Checking a proposed bound for the transverse-field Ising model on an open chain of five sites

Each site has a spin ½ with Pauli matrices X, Y, Z, and a string is a product of these. A bound on the lowest eigenvalue E₀ is claimed by adding the numbered lines. Is the proof sound, and is the claim true?
  (a) H = 4Z₁Z₂ + 4Z₂Z₃ + 4Z₃Z₄ + 4Z₄Z₅ − 5X₁ − 5X₂ − 5X₃ − 5X₄ − 5X₅
    (1) −5X₁ ≥ −5
    (2) −5X₂ + 4Z₁Z₂ ≥ −√41, as these anticommute
    (3) −5X₃ + 4Z₂Z₃ ≥ −5, as when one string is ±1 the rest have mean 0
    (4) −5X₄ + 4Z₃Z₄ ≥ −5, as when one string is ±1 the rest have mean 0
    (5) −5X₅ + 4Z₄Z₅ ≥ −5, as when one string is ±1 the rest have mean 0
    Claim: E₀ ≥ −20 − √41
  (b) H = −3Z₁Z₂ − Z₂Z₃ − Z₃Z₄ − 3Z₄Z₅ − 5X₁ − 4X₂ − 3X₃ − 4X₄ − 5X₅
    (1) −5X₁ − 3Z₁Z₂ ≥ −√34, as these anticommute
    (2) −4X₂ − 3X₃ − Z₂Z₃ ≥ −√26, as these anticommute
    (3) −4X₄ − Z₃Z₄ ≥ −√17, as these anticommute
    (4) −5X₅ − 3Z₄Z₅ ≥ −√34, as these anticommute
    Claim: E₀ ≥ −√17 − √26 − 2√34
  (c) H = Z₁Z₂ + Z₂Z₃ + Z₃Z₄ + Z₄Z₅ − 2X₁ − X₂ − X₃ − X₄ − 2X₅
    (1) −2X₁ − X₂ + Z₁Z₂ ≥ −√6, as these anticommute
    (2) −X₃ + Z₂Z₃ ≥ −√2, as these anticommute
    (3) −X₄ + Z₃Z₄ ≥ −√2, as these anticommute
    (4) −2X₅ + Z₄Z₅ ≥ −√5, as these anticommute
    Claim: E₀ ≥ −2√2 − √5 − √6

Proved bounds are rounded outwards (lower ones down, upper ones up). Percentages come from the rounded numbers as printed.

(a) Line by line:
(1) (−5X₁)² = 25, so the minimum is −5.
(2) (−5X₂ + 4Z₁Z₂)² = 41, so the minimum is −√41.
(3) (−5X₃ + 4Z₂Z₃)² = 41, so the minimum is −√41, not −5. It is reached where no one string is ±1.
(4) (−5X₄ + 4Z₃Z₄)² = 41, so the minimum is −√41, not −5. It is reached where no one string is ±1.
(5) (−5X₅ + 4Z₄Z₅)² = 41, so the minimum is −√41, not −5. It is reached where no one string is ±1.
The left sides add up to H. With lines (3), (4) and (5) corrected, the argument proves only E₀ ≥ −5 − √41 − √41 − √41 − √41 = −5 − 4√41 ≥ −30.6125, against the claimed −20 − √41 ≈ −26.4031.

For an upper bound, start from the state with X₁ = X₂ = X₃ = X₄ = X₅ = 1. With c = cos θ and s = sin θ, U = exp(iθG/2) has U†PU = cP + i·sPG if P anticommutes with G. Apply U in turn for
  G = Y₁Z₂, c₁ = 12/13, s₁ = −5/13
  G = Z₂Y₃, c₂ = 12/13, s₂ = −5/13
  G = Z₃Y₄, c₃ = 12/13, s₃ = −5/13
  G = Z₄Y₅, c₄ = 12/13, s₄ = −5/13
Only products of the fixed strings have nonzero means in the starting state, so ⟨Z₁Z₂⟩ = s₁ = −5/13, ⟨Z₂Z₃⟩ = s₂ = −5/13, ⟨Z₃Z₄⟩ = s₃ = −5/13, ⟨Z₄Z₅⟩ = s₄ = −5/13, ⟨X₁⟩ = c₁ = 12/13, ⟨X₂⟩ = c₁c₂ = 144/169, ⟨X₃⟩ = c₂c₃ = 144/169, ⟨X₄⟩ = c₃c₄ = 144/169, ⟨X₅⟩ = c₄ = 12/13. This gives ⟨H⟩ = 4·(−5/13) + 4·(−5/13) + 4·(−5/13) + 4·(−5/13) − 5·(12/13) − 5·(144/169) − 5·(144/169) − 5·(144/169) − 5·(12/13) = −4760/169 ≤ −28.1656. That is below the claimed bound, so the claim is false.

Hence −30.6125 ≤ E₀ ≤ −28.1656, a gap of 8.7% of the trial energy's depth below the spectrum's mean (at 0). Numerically (uncertified) E₀ ≈ −28.2603, so the lower bound has 96% of the slack.

(b) Line by line:
(1) (−5X₁ − 3Z₁Z₂)² = 34, so the minimum is −√34.
(2) X₂ and X₃ commute, and leave the cross term 2(−4X₂)(−3X₃) = 24X₂X₃. The square is 26 + 24X₂X₃, so the minimum is −5√2, not −√26.
(3) (−4X₄ − Z₃Z₄)² = 17, so the minimum is −√17.
(4) (−5X₅ − 3Z₄Z₅)² = 34, so the minimum is −√34.
The left sides add up to H. With line (2) corrected, the argument proves only E₀ ≥ −√34 − 5√2 − √17 − √34 = −5√2 − √17 − 2√34 ≥ −22.8561, against the claimed −√17 − √26 − 2√34 ≈ −20.8840.

For an upper bound, take these blocks side by side (unnormalized, with Z = 1 on ↑):
  6|↑↑↑⟩ + 5|↑↑↓⟩ + 4|↑↓↑⟩ + 4|↑↓↓⟩ + 4|↓↑↑⟩ + 4|↓↑↓⟩ + 5|↓↓↑⟩ + 6|↓↓↓⟩ on sites 1, 2 and 3, with ⟨X₁⟩ = ⟨X₂⟩ = 88/93, ⟨X₃⟩ = 92/93, ⟨Z₃⟩ = 0, ⟨Z₁Z₂⟩ = 29/93, ⟨Z₂Z₃⟩ = 11/93
  4|↑↑⟩ + 3|↑↓⟩ + 3|↓↑⟩ + 4|↓↓⟩ on sites 4 and 5, with ⟨X₄⟩ = ⟨X₅⟩ = 24/25, ⟨Z₄⟩ = 0, ⟨Z₄Z₅⟩ = 7/25
A term's mean is the product of its parts' means in the blocks. This gives ⟨H⟩ = −3·(29/93) − 11/93 − 3·(7/25) − 5·(88/93) − 4·(88/93) − 3·(92/93) − 4·(24/25) − 5·(24/25) ≤ −22.0176. That is below the claimed bound, so the claim is false.

Hence −22.8561 ≤ E₀ ≤ −22.0176, a gap of 3.8% of the trial energy's depth below the spectrum's mean (at 0). Numerically E₀ ≈ −22.1248, so the lower bound has 87% of the slack.

(c) Line by line:
(1) X₁ and X₂ commute, and leave the cross term 2(−2X₁)(−X₂) = 4X₁X₂. The square is 6 + 4X₁X₂, so the minimum is −√10, not −√6.
(2) (−X₃ + Z₂Z₃)² = 2, so the minimum is −√2.
(3) (−X₄ + Z₃Z₄)² = 2, so the minimum is −√2.
(4) (−2X₅ + Z₄Z₅)² = 5, so the minimum is −√5.
The left sides add up to H. With line (1) corrected, the argument proves only E₀ ≥ −√10 − √2 − √2 − √5 = −2√2 − √5 − √10 ≥ −8.2268, against the claimed −2√2 − √5 − √6 ≈ −7.5140.

For an upper bound, start from the state with X₁ = X₂ = X₃ = X₄ = X₅ = 1. Apply U in turn for
  G = Z₃Y₄, c₁ = 15/17, s₁ = −8/17
  G = Y₂Z₃, c₂ = 15/17, s₂ = −8/17
  G = Z₄Y₅, c₃ = 24/25, s₃ = −7/25
  G = Y₁Z₂, c₄ = 24/25, s₄ = −7/25
Then ⟨Z₁Z₂⟩ = s₄ = −7/25, ⟨Z₂Z₃⟩ = s₂ = −8/17, ⟨Z₃Z₄⟩ = s₁ = −8/17, ⟨Z₄Z₅⟩ = s₃ = −7/25, ⟨X₁⟩ = c₄ = 24/25, ⟨X₂⟩ = c₂c₄ = 72/85, ⟨X₃⟩ = c₁c₂ = 225/289, ⟨X₄⟩ = c₁c₃ = 72/85, ⟨X₅⟩ = c₃ = 24/25. This gives ⟨H⟩ = −7/25 − 8/17 − 8/17 − 7/25 − 2·(24/25) − 72/85 − 225/289 − 72/85 − 2·(24/25) ≤ −7.8138. That is below the claimed bound, so the claim is false.

Hence −8.2268 ≤ E₀ ≤ −7.8138, a gap of 5.3% of the trial energy's depth below the spectrum's mean (at 0). Numerically E₀ ≈ −7.8416, so the lower bound has 93% of the slack.